The number of promoted electrons in triplet LiN from density matrices under an energy cap

LiN has a bond of 1.86 Å, with z pointing from Li to N. Ĥ is the Coulomb Hamiltonian of 6 electrons (4 more are frozen) in 9 orbitals: 3σ² 4σ² 1π² of Hartree–Fock (ROHF) in cc-pVTZ, and the 5 virtual combinations with the largest summed exchange integrals with them. Its rounded integrals define a finite-basis problem, not the continuum one. Energies are in mEh, with totals counted from E(ROHF) = −61.829 Eh. The spin-averaged Fock levels are 3σ −826 (88% on N), 4σ −305 (96% on N), 1π −61 (95% on N), 5σ 3033, 2π 3136 and 1δ 3291. Percentages are uncertified weights of orbitals on atoms and, below, of vectors in excitations i → a of the ROHF determinant (only the largest are listed).

ψ is the lowest of 852 ³A₂ states (in C₂v), and A is the number of promoted electrons, the total occupation of the orbitals that ROHF leaves empty. Operators are projected on these states. Enclose ⟨A⟩ in ψ by semidefinite programs over the 498 elements of the spin-averaged one- and two-electron density matrices, given the electron number N, the spin S and an upper bound U on the energy. Only the mean of S² is imposed, which is weaker than working in the state of largest S_z. Bounds are rounded outwards. Widths are taken from the printed bounds; other table entries, intermediate steps and diagnostics use unrounded values.

The one-electron matrix of A has the rounded eigenvalues 0 (×4), 1 (×5). Filling the unrounded ones from either end with 4 up spins and 2 down spins gives A₋ = 0 ≤ A ≤ A₊ = 6. Every state has ⟨O†O⟩ ≥ 0 for O ~ aa (D), a†a† (Q) and a†a (G), and ⟨O†O + OO†⟩ ≥ 0 for aaa (T1) and a†aa (T2). For O ~ a†a that keep its spin and spatial symmetry, the eigenstate ψ also obeys 8 Brillouin equations ⟨[Ĥ, O]⟩ = 0 (B) and, being the lowest, stability, ⟨[O†, [Ĥ, O]]⟩ ≥ 0 (St). So ⟨A⟩ lies between the extremes of A over all density matrices that pass these tests and have ⟨Ĥ⟩ ≤ U; no gap is needed. With U = −43.13, from full CI, verified dual solutions give these intervals, whose widths are in units of 0.0125, the distance from ROHF's 0 to the uncertified true 0.0125:
conditions | largest block | seconds | energy ≥ | ⟨A⟩ | width
D and occupations ≤ 2 | 17 | 0.32 | −1209 | [A₋, 0.70] | 56
DQ | 17 | 0.39 | −260 | [0.00, 0.30] | 24
DQG | 25 | 0.91 | −69 | [0.002, 0.051] | 3.9
DQG + B | 25 | 0.97 | −69 | [0.002, 0.051] | 3.9
DQG + T1 + T2 | 196 | 26 | −50.7 | [0.005, 0.029] | 1.9
DQG + T1 + T2 + B | 196 | 20 | −50.7 | [0.005, 0.029] | 1.9

B removes under 3% of the DQG width. It cannot raise the energy bound, since the relaxed set is closed under orbital rotations. T1 and T2 take the distance from that bound to U from 25.87 to 7.57, for which a square-root law predicts a width of 0.049×√(7.57/25.87) ≈ 0.027; it is 0.024. Keeping occupations between 0 and 2, DQG + B gives [0.00, 0.12] without D, [A₋, 0.068] without Q and [0.00, 0.30] without G.

On states of this N and S, with the squares O†O sorted by O's spin, the DQG certificates read, with rounded multipliers, A − 0.002 ⪰ 0.000181(U − Ĥ) + squares, whose mean in ψ includes 36% from singlet G, 21% from triplet D and 20% from singlet Q; and 0.051 − A ⪰ 0.000772(U − Ĥ) + squares, whose mean in ψ includes 45% from singlet G, 28% from singlet D and 14% from triplet G. DQG's extreme one-electron density matrices (uncertified) differ most in:
element | of A | at the minimum | in ψ | at the maximum
4σ | 0 | 1.988 | 1.995 | 1.813
1π (one orbital) | 0 | 1.006 | 1.000 | 1.082
3σ | 0 | 1.997 | 1.993 | 1.972
5σ | 1 | 0.001 | 0.003 | 0.011
The minimum has |⟨[Ĥ, O]⟩| = 6.9 for the rotation of 3σ into 5σ, and a violated doublet T2 condition, led by a†(3σ) a(1π) a(3σ). The maximum has |⟨[Ĥ, O]⟩| = 27 for the rotation of 3σ into 5σ, and a violated doublet T2 condition, led by a†(3σ) a(1π) a(3σ).

Looser caps give these intervals, beside the extremes over genuine states under the same cap:
cap U | all ³A₂ states (uncertified) | DQG | DQG + B | DQG + B + St
none | – | [A₋, A₊] | [A₋, 6.00] | [A₋, 4.12]
0 (ROHF) | [0.000, 0.050] | [A₋, 0.080] | [A₋, 0.080] | [A₋, 0.080]
−42.8 (CISD) | [0.0104, 0.0148] | [0.002, 0.052] | [0.002, 0.052] | [0.002, 0.052]
−43.13 (full CI) | [0.01214, 0.01289] | [0.002, 0.051] | [0.002, 0.051] | [0.002, 0.051]

With no cap, B and St leave 69% of DQG's interval, and B alone 100%.